Electrons at fillings 1/7, 1/3 and 4/9 of the n = 2 Landau level, with Yukawa repulsion

Spin-polarized electrons on the infinite plane are confined to the n = 2 Landau level, with ν particles per flux quantum. Lengths are in magnetic lengths ℓ, and energies in e²/ℓ. The pair potential is v(r) = exp(−0.3r)/r, with transform v̂(k) = 2π/√(k² + 0.09). The level's form factor is F = 1 − x + (1/8)x², with x = k². We bound ε, the least interaction energy per particle less the uniform mean field, in this projected model.

Bounds are rounded outwards: lower ones and their terms down, and upper ones (the trial states' energies) up. Gaps and percentages come from the printed numbers.

The guiding centres Rⱼ have a structure factor s = ⟨|Σⱼ exp(ik·Rⱼ)|²⟩/N ≥ 0, averaged over angles and without the mean density's peak. Write x = k² and [f] = ∫s f exp(−x/2) dx. A particle has on average aₘ = 2ν − 2(−1)ᵐ + [Lₘ] ≥ 0 partners of relative angular momentum m, with Laguerre's Lₘ(x). The statistics make aₘ = 0 for even m. With U = (1 − x + (1/8)x²)² v̂/(4π), ε = ε₀ + [U]/2, where ε₀ = −½∫U exp(−x/2) dx = −0.29801, rounded down. Since s ≥ 0, any W ≤ U has [W] ≤ [U]. A certificate is a W whose moment the constraints bound from below. Interval arithmetic proves each inequality for all x > 0.

Those are the pair constraints. For three-fermion operators O, ⟨O†O + OO†⟩ ≥ 0 gives matrix conditions on the same unknowns. T2 is for a pair with odd m and a hole with angular momentum j about it, up to some m + j. Its diagonal is aₘ/4 + [ψ] ≥ 1, where ψ = 2(i!/(i + l)!) xˡ Lᵢ⁽ˡ⁾(x)² exp(−x/2), i = min(m, j) and l = |m − j|. T1 is for three particles, up to some total angular momentum, and starts with 3a₁ + a₃ ≥ 16 − 16/(3ν).

ν = 1/7.
W = 0.0858L₀ + 0.0454L₂ + 0.0203L₃ + 0.0667L₄ + 0.0138L₅ = 0.232 − 0.4875x + 0.6445x²/2 − 0.4251x³/6 + 0.1357x⁴/24 − 0.0138x⁵/120 ≤ U

x | 0.5 | 1.2 | 2 | 5.1 | 7 | 13.1
U | 0.1837 | 0.0002 | 0.0865 | 0.1581 | 0.0029 | 12.04
W | 0.0603 | 0.00005 | 0.0660 | 0.1575 | −0.0490 | 12.02

So [W] = 0.3276 − 0.464ν + 0.0203a₃ + 0.0138a₅, and ε ≥ −0.29801 + 0.13065 = −0.16736.

ν = 1/3. Use T2 for m = 1 and j = 1, with ψ = 2(1 − x)² exp(−x/2). The optimum with pair constraints alone violates it, with a₁/4 + [ψ] = 0.909.
W = 0.0533L₀ + 0.0144L₁ + 0.0321L₂ + 0.0542L₄ + 0.0076L₅ + 0.0576ψ = 0.1616 − 0.3334x + 0.4333x²/2 − 0.2928x³/6 + 0.0922x⁴/24 − 0.0076x⁵/120 + 0.0576ψ ≤ U

x | 0.5 | 1.3 | 2 | 4 | 5.8 | 10 | 14.2
U | 0.1837 | 0.0033 | 0.0865 | 0.2472 | 0.0729 | 1.928 | 19.06
W | 0.0656 | 0.0033 | 0.0728 | 0.2301 | 0.0723 | 1.839 | 19.03

So [W] = 0.2928 − 0.3232ν + 0.0076a₅ + 0.0576(a₁/4 + [ψ] − 1), and ε ≥ −0.29801 + 0.09253 = −0.20548.

ν = 4/9. Use T2 for m = 1 and j = 1, with ψ = 2(1 − x)² exp(−x/2). The optimum with pair constraints alone violates it, with a₁/4 + [ψ] = 0.769.
W = 0.053L₀ + 0.014025L₁ + 0.032L₂ + 0.0539L₄ + 0.0071L₅ + 0.0561ψ = 0.160025 − 0.329125x + 0.4264x²/2 − 0.2866x³/6 + 0.0894x⁴/24 − 0.0071x⁵/120 + 0.0561ψ ≤ U

x | 0.5 | 1.3 | 2 | 4 | 5.8 | 10 | 15.1
U | 0.1837 | 0.0033 | 0.0865 | 0.2472 | 0.0729 | 1.928 | 26.61
W | 0.0649 | 0.0032 | 0.0714 | 0.2273 | 0.0726 | 1.817 | 26.57

So [W] = 0.29165 − 0.32005ν + 0.0071a₅ + 0.0561(a₁/4 + [ψ] − 1), and ε ≥ −0.29801 + 0.07470 = −0.22331.

Upper bounds come from Hartree–Fock states. Uniform occupation gives νε₀, and each density wave adds its direct energy less its exchange. Laughlin's 1/p state has aₘ = 0 for m < p, so its energy is at most the largest that the constraints then allow. One crystal with nearly the same aₘ as another is left out.

State | ν = 1/7 | ν = 1/3 | ν = 4/9
uniform occupation | −0.0425 | −0.0993 | −0.1324
stripes | −0.1164 (period 6.3) | −0.1735 (period 6.1) | −0.1978 (period 6.2)
triangular Wigner crystal | −0.1402 | −0.1565 | −0.1769
triangular crystal of 2-particle bubbles | −0.1015 | −0.1806 | −0.1916
Laughlin fluid | −0.0364 (1/7) | −0.0650 (1/3) | –
triangular crystal of 3-particle bubbles | – | −0.1748 | −0.1986
triangular crystal of 4-particle bubbles | – | −0.1526 | −0.1928
domains of Laughlin's 1/3 and 2/3 | – | – | −0.0306

Optimized lower bounds follow, first from the pair constraints up to a given m, and last with one group of them left out.

Constraints | ν = 1/7 | ν = 1/3 | ν = 4/9 | Time
s ≥ 0 alone | −0.2981 | −0.2981 | −0.2981 | –
m ≤ 1 | −0.2981 | −0.2981 | −0.2981 | 0.1 s
m ≤ 3 | −0.2981 | −0.2981 | −0.2981 | 0.09 s
m ≤ 5 | −0.1671 | −0.2091 | −0.2288 | 0.04 s
m ≤ 7 | −0.1544 | −0.2065 | −0.2286 | 0.06 s
m ≤ 11 | −0.1508 | −0.2059 | −0.2283 | 0.1 s
m ≤ 15 | −0.1507 | −0.2057 | −0.2282 | 0.1 s
m ≤ 19 | −0.1506 | −0.2057 | −0.2282 | 0.1 s
pairs and T1 to 15 | −0.1506 | −0.2057 | −0.2188 | 0.2 s
pairs and T2 to 4 | −0.1506 | −0.2032 | −0.2220 | 0.1 s
pairs and T2 to 10 | −0.1506 | −0.2006 | −0.2182 | 0.4 s
pairs and T1 to 15 and T2 to 16 | −0.1504 | −0.1983 | −0.2149 | 1.3 s
m ≤ 19 without the statistics' zeros | −0.1507 | −0.2064 | −0.2285 | –
m ≤ 19 without aₘ ≥ 0 | −0.1921 | −0.2157 | −0.2294 | –

With gaps relative to the best trial state's gain over uniform occupation:
At ν = 1/7, −0.1504 ≤ ε ≤ −0.1402 (10%); T1 and T2 close 1.9% of the gap that pairs leave.
At ν = 1/3, −0.1983 ≤ ε ≤ −0.1806 (22%); T1 and T2 close 29% of the gap that pairs leave.
At ν = 4/9, −0.2149 ≤ ε ≤ −0.1986 (25%); T1 and T2 close 45% of the gap that pairs leave.

The first amplitudes at the relaxations' optima are uncertified, and 0 means under 0.0005.

m | 1 | 3 | 5 | 7
pseudopotential Vₘ | 0.172 | 0.144 | 0.102 | 0.0588
ν = 1/7: aₘ with pair constraints | 0 | 0 | 0 | 0
with T1 and T2 | 0 | 0 | 0 | 0
in the best trial state | 0 | 0.01 | 0.10 | 0.39
ν = 1/3: aₘ with pair constraints | 1.24 | 0 | 0 | 1.69
with T1 and T2 | 1.20 | 0.21 | 0.14 | 2.57
in the best trial state | 1.04 | 0.38 | 1.08 | 1.63
ν = 4/9: aₘ with pair constraints | 1.95 | 0.30 | 0 | 5.12
with T1 and T2 | 1.66 | 0.88 | 0.74 | 2.78
in the best trial state | 1.59 | 1.14 | 1.34 | 1.82